Ground-state bootstrap of a circuit of four Josephson junctions on three islands

Superconducting islands 1, 2 and 3 and the ground, 0, are joined by the junctions 1–0, 1–3, 2–0 and 3–0. A junction of the default area, 1, has capacitance C and Josephson energy 0.5, in units of e²/2C. A further capacitance 2C joins each of 1–2 and 2–3. H = 4nᵀc⁻¹n + V, where c is the capacitance matrix in units of C, nⱼ = −i ∂/∂φⱼ counts Cooper pairs, with no cut-off, and
  V = −0.5 cos φ₁ − 0.5 cos φ₂ − 0.5 cos φ₃ − 0.5 cos(φ₁ − φ₃).
Bound the ground energy E₀ on both sides.

Bounds, including derived ones, are rounded outwards (lower ones down, upper ones up). Gaps and growth factors come from the printed numbers.

Here c = [4, −2, −1; −2, 5, −2; −1, −2, 4], so the charging energy is (64n₁² + 80n₁n₂ + 72n₁n₃ + 60n₂² + 80n₂n₃ + 64n₃²)/35. The ground state is invariant under (φ₁, φ₂, φ₃) → (−φ₁, −φ₂, −φ₃) and (φ₁, φ₃) → (φ₃, φ₁). For an angle θ, write i[H, θ] = 2κm with [θ, m] = i, and V′ = i[m, V]. The stationarity of m sin tθ is the recursion 2κt⟨m cos tθ m⟩ = ⟨V′ sin tθ⟩ − ½κt³⟨cos tθ⟩. For instance, at t = 1:
  θ = φ₁: κ = 64/35, m = n₁ + 0.625n₂ + 0.5625n₃, V′ = 0.5 sin φ₁ + 0.3125 sin φ₂ + 0.28125 sin φ₃ + 0.21875 sin(φ₁ − φ₃)
    ⟨m cos θ m⟩ = (560 − 2048⟨cos φ₁⟩ + 245⟨cos φ₃⟩ − 560⟨cos 2φ₁⟩ − 350⟨cos(φ₁ + φ₂)⟩ − 315⟨cos(φ₁ + φ₃)⟩ + 315⟨cos(φ₁ − φ₃)⟩ + 350⟨cos(φ₁ − φ₂)⟩ − 245⟨cos(2φ₁ − φ₃)⟩)/8192
  θ = φ₁ − φ₃: κ = 1.6, m = 0.5n₁ − 0.5n₃, V′ = 0.25 sin φ₁ − 0.25 sin φ₃ + 0.5 sin(φ₁ − φ₃)
    ⟨m cos θ m⟩ = (10 + 5⟨cos φ₁⟩ + 5⟨cos φ₃⟩ − 32⟨cos(φ₁ − φ₃)⟩ − 5⟨cos(2φ₁ − φ₃)⟩ − 5⟨cos(φ₁ − 2φ₃)⟩ − 10⟨cos(2φ₁ − 2φ₃)⟩)/128
  θ = φ₂: κ = 12/7, m = (2n₁ + 3n₂ + 2n₃)/3, V′ = (2 sin φ₁ + 3 sin φ₂ + 2 sin φ₃)/6
    ⟨m cos θ m⟩ = (21 − 72⟨cos φ₂⟩ − 14⟨cos(φ₁ + φ₂)⟩ + 14⟨cos(φ₁ − φ₂)⟩ − 21⟨cos 2φ₂⟩ − 14⟨cos(φ₂ + φ₃)⟩ + 14⟨cos(φ₂ − φ₃)⟩)/288

For a real periodic F, H is the local energy ε = (H exp F)/exp F plus a positive form in the operators ∂ⱼ − ∂ⱼF. Take
  F = 0.2 cos φ₁ + 0.21 cos φ₂ + 0.2 cos φ₃ + 0.28 cos(φ₁ − φ₃)
  ∂₁F = −0.2 sin φ₁ − 0.28 sin(φ₁ − φ₃)
  ∂₂F = −0.21 sin φ₂
  ∂₃F = −0.2 sin φ₃ + 0.28 sin(φ₁ − φ₃)
  ε = (−30391 − 31340 cos φ₁ − 24500 cos φ₂ − 31340 cos φ₃ + 6400 cos 2φ₁ + 8400 cos(φ₁ + φ₂) + 7200 cos(φ₁ + φ₃) − 16300 cos(φ₁ − φ₃) − 8400 cos(φ₁ − φ₂) + 6615 cos 2φ₂ + 8400 cos(φ₂ + φ₃) − 8400 cos(φ₂ − φ₃) + 6400 cos 2φ₃ + 7840 cos(2φ₁ − φ₃) + 7840 cos(φ₁ − 2φ₃) + 10976 cos(2φ₁ − 2φ₃))/175000
A sum of squares proves ε ≥ −0.67, so E₀ ≥ −0.67.

At level L, an operator O combines products of up to L of V's exponentials, and of up to L − 1 with one nⱼ. Every state has ⟨O†O⟩ ≥ 0, and the ground state is stationary and has ⟨O†[H, O]⟩ ≥ 0 too. The least and greatest ⟨H⟩ that they allow bound E₀, by exactly checked semidefinite duals. The gap is from the lower bound to the best trial energy, relative to the energy gained from V, −E₀ ≈ 0.339.

L | operators | lower, from ⟨O†O⟩ alone | lower | upper | gap | seconds
1 | 12 | −0.581 | −0.442 | none | 0.30 | 0.1
2 | 62 | −0.358 | −0.3418 | 1.336 | 0.0071 | 2

Trial states give E₀ ≤ −0.245 (a product state) and E₀ ≤ −0.3394 (all |nⱼ| ≤ 9). With constraints left out at level 2:

restriction | lower | distance from the best trial energy grows by
no exponential multiplies an nⱼ | −0.358 | ×7.8
⟨O†[H, O]⟩ ≥ 0 only at level 1, stationarity kept | −0.354 | ×6.1
no product of two exponentials | −0.369 | ×12
no new operator uses φ₁ or φ₃ | −0.392 | ×22
no new operator uses φ₁ − φ₃ | −0.360 | ×8.6

The constraints bound other means too. The last two columns are uncertified.

mean of | certified at level 2, with ⟨H⟩ ≤ the trial energy | an optimum of ⟨O†O⟩ ≥ 0 at level 1 | product state
cos φ₁ | [0.349, 0.396] | 0.49 | 0.33
cos(φ₁ − φ₃) | [0.359, 0.415] | 0.50 | 0.11
cos φ₂ | [0.290, 0.347] | 0.47 | 0.27
n₁² | [0.110, 0.141] | 0.13 | 0.056
n₁n₂ | [−0.0160, −0.0064] | −0.023 | 0 within 10⁻⁴

O = 0.5 sin φ₁ − sin φ₂ + 0.5 sin φ₃ has zero mean, ⟨O[H, O]⟩ ≤ 1.202 and ⟨O²⟩ ≥ 0.636, so E₁ − E₀ ≤ 1.890 (diagonalization gives 0.971). With a flux phase of π on junction 1–3 instead, level 2 and a trial state put E₀ in [−0.23364, −0.23297], higher by at least 0.105. Second-order perturbation theory gives −0.2878, which is provably too high.